A lower bound from overlapping impurity models for a ring of 16 sites in the attractive Hubbard model

The 16 sites have one orbital each, and the 16 bonds are 1–2–…–16 and 1–16. The Hamiltonian is H = −t Σ hᵢⱼ + U Σ nᵢ↑nᵢ↓, where hᵢⱼ = Σσ (c†ᵢσ cⱼσ + h.c.) hops along a bond. Here t = 1 and U = −3, so energies are in units of t.

We bound E₀, the lowest energy of this finite lattice model with 15 electrons, by writing H as small impurity models plus free electrons.

Bounds are rounded outwards (lower ones down, upper ones up). Gaps and their percentages come from the printed numbers.

The one-electron levels are ±2, ±1.848 (twice), ±1.414 (twice), ±0.765 (twice) and 0 (twice), so 15 free electrons leave an open shell, with one in the two orbitals at 0. The best determinant found gives −31.161 and a matrix-product state of bond dimension 320 gives E₀ ≤ −33.051. The difference, 1.890, serves as the correlation energy.

Let P be the spin-summed density matrix of free electrons at a temperature τ. For τ = 0.7, the best of seven tried for single sites, the chemical potential is −0.17 and the occupations, each rounded from its full value, are 1.86, 1.83 (×2), 1.71 (×2), 1.40 (×2), 0.88 (×2), 0.41 (×2), 0.19 (×2), 0.11 (×2) and 0.09. In P, site i is tied to just one other orbital, its bath fᵢ ∝ Σ Pᵢⱼcⱼ over j ≠ i. Since −3n↑n↓ = −1.5(n − 1)² − 1.5(n − 1), we take from H, for each site, the two-orbital piece −1.5(nᵢ − 1)² − vΣσ(c†ᵢσfᵢσ + h.c.) + a(nᵢ − 1) + b(Σσ f†ᵢσfᵢσ − 1), with fᵢ normalized. What remains has no interaction, and the lowest energies of all the parts add up to a lower bound, although the fᵢ overlap. A piece's lowest energy is taken over all electron numbers. Below, fᵢ is row i of 100P, rounded and without its smallest entries, for the first of the equivalent sites; v, a and b are tuned; and the slack is the piece's mean in the symmetry-averaged trial state less its bound.

sites | fᵢ ∝ | v | a | b | energy ≥ | slack
1, 2, 3, 4, 5, 6, 7, 8, 9, 10, 11, 12, 13, 14, 15, 16 | 49c₂ + 49c₁₆ − 5c₄ − 5c₁₄ + 2c₃ + 2c₁₅ | 0.57 | 0.07 | 0.04 | −2.1158 | 0.146

The 16 pieces add up to at least −33.8528. H's one-body matrix less theirs has eigenvalues e = −0.635, −0.520 (twice), −0.283 (twice), −0.136 (twice), −0.135 (twice), −0.133 (twice), 0.047 (twice), 0.348 (twice) and 0.498, and the remainder is Σ e(n − 1) over those orbitals, plus (U/2)(15 − 16) = 1.5. With 15 electrons Σ e(n − 1) is at least −3.400, so E₀ ≥ 1.5 − 3.4 − 33.8528 = −35.7528. The 16 pieces' slacks add up to 2.336, which is 86% of the 2.7018 between this and the upper bound.

With P unrounded, τ sets how far the baths reach. A piece can also be a bond with its baths (orthogonalized to it and each other), any one-body terms and tuned shares of U. Each bound is found and verified in about 0.04 s for sites and 0.1 s for bonds, and gaps are shares of the correlation energy.

τ | neighbours' share of Σ Pᵢⱼ², i ≠ j | E₀ ≥ from 16 sites | gap | E₀ ≥ from 16 bonds | gap
0.1 | 88% | −37.057 | 212% | −35.968 | 154%
0.2 | 90% | −36.715 | 194% | −35.655 | 138%
0.3 | 93% | −36.219 | 168% | −35.171 | 112%
0.5 | 97% | −35.793 | 145% | −34.589 | 81%
0.7 | 99% | −35.722 | 141% | −34.321 | 67%
1 | 99% | −35.745 | 143% | −34.302 | 66%
2 | 99.9% | −35.886 | 150% | −34.504 | 77%

At τ = 1, the 16 connected triples with their baths (up to six orbitals, 2.3 s) give E₀ ≥ −34.003, a gap of 50%. Without baths, the bounds and gaps are −42.610 (506%) for sites, −39.709 (352%) for bonds, −35.935 (153%) for triples and −34.544 (79%) for connected sets of four. At best, −34.003 ≤ E₀ ≤ −33.051. At other U, the best of those temperatures give:

U | best determinant | E₀ ≤ | τ | E₀ ≥ from sites | gap | τ | E₀ ≥ from bonds | gap
−0.5 | −21.862 | −21.925 | 0.1 | −22.371 | 708% | 0.1 | −22.243 | 505%
−1 | −23.621 | −23.877 | 0.2 | −24.923 | 409% | 0.3 | −24.510 | 247%
−2 | −27.192 | −28.192 | 0.5 | −30.105 | 191% | 0.7 | −29.144 | 95%
−4 | −36.151 | −38.401 | 2 | −41.596 | 142% | 1 | −39.887 | 66%
−8 | −60.893 | −62.825 | 2 | −67.327 | 233% | 2 | −65.716 | 150%